Twelve bosons on Haldane's sphere at 2l = 16 with V₀ repulsion

N = 12 bosons share the 17 orbitals of one Landau level on a sphere, a finite shell with l = 8. That is one flux quantum above the value 2l = (3/2) N − 3 of Jain's ν = 2/3 state. With n_m the number of pairs of angular momentum 2l − m (m even), and Haldane's pseudopotentials V_m as coefficients,
H = n₀.
Bound the ground-state energy E.

Bounds are rounded outwards (lower ones down, upper ones up), and the certificate's constant down. Gaps come from the printed numbers, and the shares of the excess are rounded to sum to 100%.

The 9 numbers n_m ≥ 0 sum to 66. Spread evenly over the pair states they give 14.24, the mean energy of all 3.0×10⁷ states. The occupations 20000500000040001 of the L_z orbitals give E ≤ 7.25. An unrestricted condensate (0.1 s) gives E ≤ 8.92. The best vector in 553,981 occupation states (77 s) gives E ≤ 3.17. Gaps to the best upper bound are given as shares of the 11.07 gained below that mean.

Minimizing ⟨H⟩ over mean n_m, under conditions that every state obeys, bounds E from below. The rank-k density multipole has the square G_k = 12 + 2 Σ R_k(m) n_m ≥ 0, where the 6j symbol in R_k(m) = 17(−1)^m{8 8 16−m; 8 8 k} makes it a polynomial in x = (16 − m)(17 − m)/144 − 1: R₁ = x, R₂ = (144 x² + x − 48)/95.
The G_k with k ≤ 3 leave the bound at the trivial 0.
With G₁, …, G₄ alone, the minimum 0.24 has n₀ ≈ 0.249, n₂ ≈ 28.24, n₆ ≈ 9.74, n₈ ≈ 21.81 and n₁₆ ≈ 5.96, where R₄ ≈ 0.304, −0.285, 0.212, −0.277, 1.000 and G₁ = G₂ = G₃ = G₄ = 0. Dually, with rounded multipliers, every V_m ≥ 0.1263 + 0.3715 R₁ + 0.4471 R₂ + 0.3659 R₃ + 0.1640 R₄, and Σ R_k n_m ≥ −6, so E ≥ 66·0.1263 − 6·1.3485 ≥ 0.24.
With G₁, …, G₅ alone, the minimum 0.42 has n₀ ≈ 0.420, n₂ ≈ 27.55, n₆ ≈ 13.44, n₈ ≈ 16.33, n₁₂ ≈ 2.57 and n₁₄ ≈ 5.69, where R₅ ≈ 0.166, 0.086, −0.331, −0.136, 0.281, −0.436 and G₁ = G₂ = G₃ = G₄ = G₅ = 0. Dually, again with rounded multipliers, every V_m ≥ 0.1329 + 0.3546 R₁ + 0.4414 R₂ + 0.3601 R₃ + 0.1877 R₄ + 0.0488 R₅, so E ≥ 66·0.1329 − 6·1.3926 ≥ 0.41.
Each row gives the bound, and the multipole that its minimum violates most, both from unrounded n_m.
conditions | E ≥ | gap | worst multipole | time
G_k, k ≤ 3 | 0.00 | 29% | G₄ = −18 | <1 ms
G_k, k ≤ 4 | 0.24 | 26% | G₁₁ = −7.7 | 1 ms
G_k, k ≤ 5 | 0.42 | 25% | all ≥ 0 | 1 ms

A rounded certificate for the full linear program subtracts
0.1773 G₁ + 0.2207 G₂ + 0.18 G₃ + 0.0939 G₄ + 0.0244 G₅
from H, leaving the constant −8.3556 and pair energies ≥ 0.1327. So E ≥ 66·0.1327 − 8.3556 ≥ 0.40. The best trial state's excess of 2.77 over that sits, by unrounded values, in G₃ (31%), G₄ (27%), G₂ (15%), G₅ (12%), n₄ (10%) and G₁ (4%), with the other 1% in smaller terms. The unrounded certificate, which isn't printed, proves the stronger 0.42.

In all, 0.42 ≤ E ≤ 3.17, with the lower bound from the unrounded certificate.

The mean n_m at each optimum, and the structure factor from all the unrounded n_m (uncertified):
m | x | spread evenly | linear program | best trial
0 | 0.89 | 14.24 | 0.42 | 3.16
2 | 0.46 | 12.51 | 27.55 | 19.62
4 | 0.08 | 10.78 | 0 | 8.85
6 | −0.24 | 9.06 | 13.44 | 12.21
8 | −0.50 | 7.33 | 16.33 | 8.60
10 | −0.71 | 5.61 | 0 | 5.96
12 | −0.86 | 3.88 | 2.57 | 4.59
14 | −0.96 | 2.16 | 5.69 | 2.54
16 | −1.00 | 0.43 | 0 | 0.47
G_k/12 for k = 1, …, 12, linear program: 0, 0, 0, 0, 0, 3.41, 3.22, 1.62, 2.13, 0.87, 1.11, 1.45.
Best trial: 0.05, 0.16, 0.39, 0.67, 1.15, 1.94, 2.28, 1.90, 1.60, 1.52, 1.63, 1.77.

Adding ⟨H⟩ ≤ 3.17 and extremizing each quantity proves that every ground state has 13.14 ≤ ⟨n₂⟩ ≤ 30.79, ⟨G₇⟩ ≤ 59.50 and G₁ ≤ 15.5. As L(L + 1) = 72 G₁, its angular momentum is L ≤ 32, out of a possible 96.